The dipole moment μ_z of cyclopentadienethione from density matrices under an energy cap

Cyclopentadienethione, C₅H₄S, is the planar ring C(S)–CH–CH–CH–CH, numbered 1 to 5 in that order, with S6 on C1. The ring atoms lie on a circle in the yz plane, with z pointing from its centre to C1 and numbers increasing from +z towards +y, and outside bonds are radial. Its bonds, and their symmetric copies, are C1–C2 = 1.48, C2–C3 = 1.36, C3–C4 = 1.48, C1–S6 = 1.63 and C–H = 1.09 Å. Ĥ is the Coulomb Hamiltonian of 6 π electrons (44 more are frozen) in 6 orbitals: π₁² π₂² π₃² of Hartree–Fock (RHF) in cc-pVDZ, and the 3 virtual π combinations closest to the STO-3G space. Its rounded integrals define a finite-basis problem, not the continuum one. Energies are in mEh, with totals counted from E(RHF) = −589.152 Eh. The Fock levels are π₁ −519 (23% on C1), π₂ −373 (51% on S6), π₃ −331 (33% each on C2 and C5), π₄ 67 (33% on S6), π₅ 330 (35% on C1) and π₆ 341 (33% each on C3 and C4). Percentages are uncertified weights of orbitals on atoms and, below, of vectors in excitations i → a of the RHF determinant (only the largest are listed).

ψ is the lowest of 95 ¹A₁ states (in C₂v), and A is the dipole moment μ_z, Σqz over all charges q, about the centre of nuclear charge (in D). Operators are projected on these states. Enclose ⟨A⟩ in ψ by semidefinite programs over the 204 elements of the one- and two-electron density matrices, given the electron number N, the spin S and an upper bound U on the energy. Bounds are rounded outwards. Widths are taken from the printed bounds; other table entries, intermediate steps and diagnostics use unrounded values.

The one-electron matrix of A has the rounded eigenvalues −9.27, −2, 2.63, 2.65, 8.66, 8.71, and the frozen electrons add −12.20. Filling the unrounded ones from either end with 3 pairs gives A₋ = −29.5 ≤ A ≤ A₊ = 27.9. Shell by shell, RHF gives −12.197 (frozen electrons) + 2×2.610 (π₁) − 2×2.684 (π₂) + 2×4.690 (π₃) ≈ −2.96. Every state has ⟨O†O⟩ ≥ 0 for O ~ aa (D), a†a† (Q) and a†a (G), and ⟨O†O + OO†⟩ ≥ 0 for aaa (T1) and a†aa (T2). For O ~ a†a that keep its spin and spatial symmetry, the eigenstate ψ also obeys 7 Brillouin equations ⟨[Ĥ, O]⟩ = 0 (B) and, being the lowest, stability, ⟨[O†, [Ĥ, O]]⟩ ≥ 0 (St). So ⟨A⟩ lies between the extremes of A over all density matrices that pass these tests and have ⟨Ĥ⟩ ≤ U; no gap is needed. With U = −76.57, from full CI, verified dual solutions give these intervals, whose widths are in units of 0.570, the distance from RHF's −2.964 to the uncertified true −2.394:
conditions | largest block | seconds | energy ≥ | ⟨A⟩ | width
D and occupations ≤ 2 | 13 | 0.29 | −911 | [−23.5, 23.2] | 82
DQ | 13 | 0.32 | −186 | [−9.0, 4.3] | 23
DQG | 20 | 0.63 | −83.6 | [−4.4, −0.4] | 7.0
DQG + B | 20 | 0.57 | −83.6 | [−3.1, −1.7] | 2.5
DQG + T1 + T2 | 112 | 7.4 | −76.72 | [−2.67, −2.12] | 0.96
DQG + T1 + T2 + B | 112 | 7.4 | −76.72 | [−2.47, −2.31] | 0.28

B removes 65% of the DQG width. It cannot raise the energy bound, since the relaxed set is closed under orbital rotations. T1 and T2 take the distance from that bound to U from 7.03 to 0.15, for which a square-root law predicts a width of 4×√(0.15/7.03) ≈ 0.58; it is 0.55. Keeping occupations between 0 and 2, DQG + B gives [−3.7, −1.3] without D, [−3.5, −1.6] without Q and [−6.9, 2.3] without G.

On states of this N and S, with the squares O†O sorted by O's spin, the DQG certificates read, with rounded multipliers, A + 4.4 ⪰ 0.143(U − Ĥ) + squares, whose mean in ψ includes 43% from singlet G, 20% from singlet Q and 18% from singlet D; and −0.4 − A ⪰ 0.136(U − Ĥ) + squares, whose mean in ψ includes 33% from singlet G, 23% from singlet D and 21% from triplet G. DQG's extreme one-electron density matrices (uncertified) differ most in:
element | of A | at the minimum | in ψ | at the maximum
π₂–π₄ | 5.43 | −0.109 | 0.025 | 0.177
π₃–π₆ | 2.88 | −0.025 | 0.025 | 0.052
π₂ | −2.68 | 1.904 | 1.902 | 1.866
π₁–π₄ | 0.89 | −0.050 | −0.009 | −0.014
The minimum has |⟨[Ĥ, O]⟩| = 140 for the rotation of π₂ into π₄, and a violated doublet T2 condition, led by a†(π₆) a(π₅) a(π₁). The maximum has |⟨[Ĥ, O]⟩| = 140 for the rotation of π₂ into π₄, and a violated doublet T2 condition, led by a†(π₆) a(π₅) a(π₁).

Looser caps give these intervals, beside the extremes over genuine states under the same cap:
cap U | all ¹A₁ states (uncertified) | DQG | DQG + B | DQG + B + St
none | – | [−29.5, 27.9] | [−28.3, 26.2] | [−19.0, 16.9]
0 (RHF) | [−9.2, 3.9] | [−9.5, 4.4] | [−5.8, 0.4] | [−5.8, 0.4]
−71.5 (CISD) | [−4.1, −0.8] | [−5.0, 0.2] | [−3.3, −1.5] | [−3.3, −1.5]
−76.57 (full CI) | [−2.434, −2.353] | [−4.4, −0.4] | [−3.1, −1.7] | [−3.1, −1.7]

Under the RHF and CISD caps, DQG + B gives a narrower interval than perfect knowledge of which density matrices belong to states would. With no cap, B and St leave 63% of DQG's interval, and B alone 95%. The RHF value, −2.964, is first excluded by DQG + T1 + T2, and DQG + T1 + T2 + B proves that correlation in this space raises ⟨A⟩ by 0.49 to 0.66 D. ⟨A⟩ is negative, as DQG is the first to prove.